Exactly solvable pieces for the spin-1 Heisenberg model on a modulated dice lattice, J = (−1, 1/2, 1, 3/4)

Spins 1 sit on an infinite dice lattice with a periodic pattern of couplings. Its 2D cell has twelve sites (A1 to A3, B, C1 to C6, D1, D2), and C1(1,−1) is C1 shifted by (1,−1) cells. Each cell's 24 bonds form four symmetry classes:
class 1, J₁ = −1: A1–C3, A1–C4, A2–C2, A2–C6, A3–C1(1,−1), A3–C5 (making three-site paths)
class 2, J₂ = 1/2: A1–C1, A1–C5, A2–C3(1,0), A2–C4, A3–C2(0,−1), A3–C6 (making three-site paths)
class 3, J₃ = 1: B–C1, B–C2, B–C3(0,1), B–C4, B–C5(0,1), B–C6(−1,1) (making six-arm stars)
class 4, J₄ = 3/4: A1–D1, A1–D2(−1,0), A2–D1, A2–D2, A3–D1, A3–D2(0,−1) (making a connected net)
H = Σ J Sᵢ·Sⱼ counts each bond once, with ħ = 1. Bound the ground-state energy per site, e.

Decimal bounds are rounded outwards (lower ones down, upper ones up). Gaps and percentages come from the printed numbers.

Let cₖ be the mean of ⟨S·S⟩ over class k. The classes have 1/2, 1/2, 1/2 and 1/2 bonds per site, so e = −(1/2)c₁ + (1/4)c₂ + (1/2)c₃ + (3/8)c₄. An operator inequality on a small piece, averaged over its symmetry copies, constrains c₁, c₂, c₃ and c₄ in any state. Minimizing e under such constraints gives a lower bound. A piece's sites are numbered as listed, and a sum of spins shares its letter with its quantum number.

Single bonds allow −2 ≤ c₁, c₂, c₃, c₄ ≤ 1, so e ≥ −11/4, with the optimum c = (1, −2, −2, −2).

Stars.
(a) On the three-arm star {D1, A1, A2, A3}, K = S₂+S₃+S₄ and T = S₁+K give S₁·K = (1/2)T(T+1) − (1/2)K(K+1) − 1, with minimum −4 at (K, T) = (3, 2) (next −3 at (2, 1), then −2 at (1, 0)). Its three bonds of class 4 give 3c₄ ≥ −4, which the last optimum's −6 violates.
(b) On the four-arm star {A1, C1, C5, D1, D2(−1,0)}, K = S₂+S₃+S₄+S₅ and T = S₁+K give S₁·K = (1/2)T(T+1) − (1/2)K(K+1) − 1, with minimum −5 at (K, T) = (4, 3) (next −4 at (3, 2), then −3 at (2, 1)). Its bonds 1–2, 1–3 (class 2) and 1–4, 1–5 (class 4) give 2c₂ + 2c₄ ≥ −5, which the last optimum's −8 violates.
(c) On the six-arm star {B, C1, C2, C4, C3(0,1), C5(0,1), C6(−1,1)}, K = S₂+…+S₇ and T = S₁+K give S₁·K = (1/2)T(T+1) − (1/2)K(K+1) − 1, with minimum −7 at (K, T) = (6, 5) (next −6 at (5, 4), then −5 at (4, 3)). Its six bonds of class 3 give 6c₃ ≥ −7, which the last optimum's −12 violates.
By c₁ ≤ 1, (a), (b) and (c), e = (1/2)(−c₁) + (1/24)(3c₄) + (1/8)(2c₂ + 2c₄) + (1/12)(6c₃) ≥ −1/2 − 1/6 − 5/8 − 7/12 = −15/8, now at c = (1, −7/6, −7/6, −4/3).

Complete multipartite pieces gain nothing, as c = (1, −7/6, −7/6, −4/3) still satisfies both inequalities kept for these pieces: c₁ + c₂ + 2c₄ ≥ −6, from equal weights on the square {A1, A2, C4, D1} (opposite corners first); and c₁ + c₂ + 2c₃ ≥ −6, from equal weights on the square {A1, B, C1, C4} (opposite corners first).

Trial states give upper bounds.
Put B, D1 and D2 down and A1, A2, A3, C1, C2, C3, C4, C5 and C6 up in every cell. Then 0 of 6, 0 of 6, 6 of 6 and 6 of 6 bonds are antiparallel, so c = (1, 1, −1, −1) and e ≤ −9/8 = −1.125.
On each antiparallel bond, with i up and j down, now apply exp(−2iθ SˣᵢSʸⱼ), and write s = sin θ, u = cos θ. These gates commute, and a partner of spin S shortens a site's mean spin by u^(2S). Summing 2S over a site's partners gives m = 4 (A1, A2, A3), 12 (B), 2 (C1, C2, C3, C4, C5, C6) and 6 (D1, D2). With g = uᵐ⁻¹, a gated bond's ⟨S·S⟩ is multiplied by gᵢgⱼ + s(gᵢ + gⱼ), and any other's by u^(2S) for each partner that its ends don't share:
  c₁ = u⁶
  c₂ = u⁶
  c₃ = −u¹² − su − su¹¹
  c₄ = −u⁸ − su³ − su⁵
At s = 0.15, c ≈ (0.9340, 0.9340, −1.1530, −1.1997) and e ≤ −1.2598.
Or isolate the two-arm star {D1, A1, A3}, the bond {A2, D2} and the six-arm star {B, C1, C2, C4, C3(0,1), C5(0,1), C6(−1,1)}, repeated in every cell. Rotation-averaged ground states make all other bonds vanish. On {D1, A1, A3}, K = S₂+S₃ and T = S₁+K give (3/4)S₁·K = (3/8)T(T+1) − (3/8)K(K+1) − 3/4, with minimum −9/4 at (K, T) = (2, 1). On {B, C1, C2, C4, C3(0,1), C5(0,1), C6(−1,1)}, the levels are those of (c). So e ≤ (−9/4 − 3/2 − 7)/12 = −43/48 < −0.8958.

Each row keeps the pieces above it, except in the last column. Gaps run from the exact fractions above to the −1.2598 of the gated state, relative to its magnitude.
pieces added | inequalities kept for these pieces (the strongest for each left side) | e ≥ | gap | e ≥ from these and single bonds
single bonds | 8 | −2.7500 | 118% | −2.7500
stars | 20 | −1.8750 | 49% | −1.8750
complete multipartite pieces | 2 | −1.8750 | 49% | −2.7500
Of the inequalities kept in all rows together, 17 aren't printed above, as no bound in the table needs them.

So −1.8750 ≤ e ≤ −1.2598. The gated state leaves slack 0.0660 in c₁ ≤ 1, 0.4009 in (a), 4.4686 in (b) and 0.0820 in (c). Multiplied by 1/2, 1/24, 1/8 and 1/12, that is 5%, 3%, 91% and 1% of the gap of 0.6152. With e ≤ −1.2598, single bonds and the lettered inequalities force c₁ ≥ −0.231; −1.167 ≤ c₃ ≤ 0.064; −1.334 ≤ c₄ ≤ 0.863.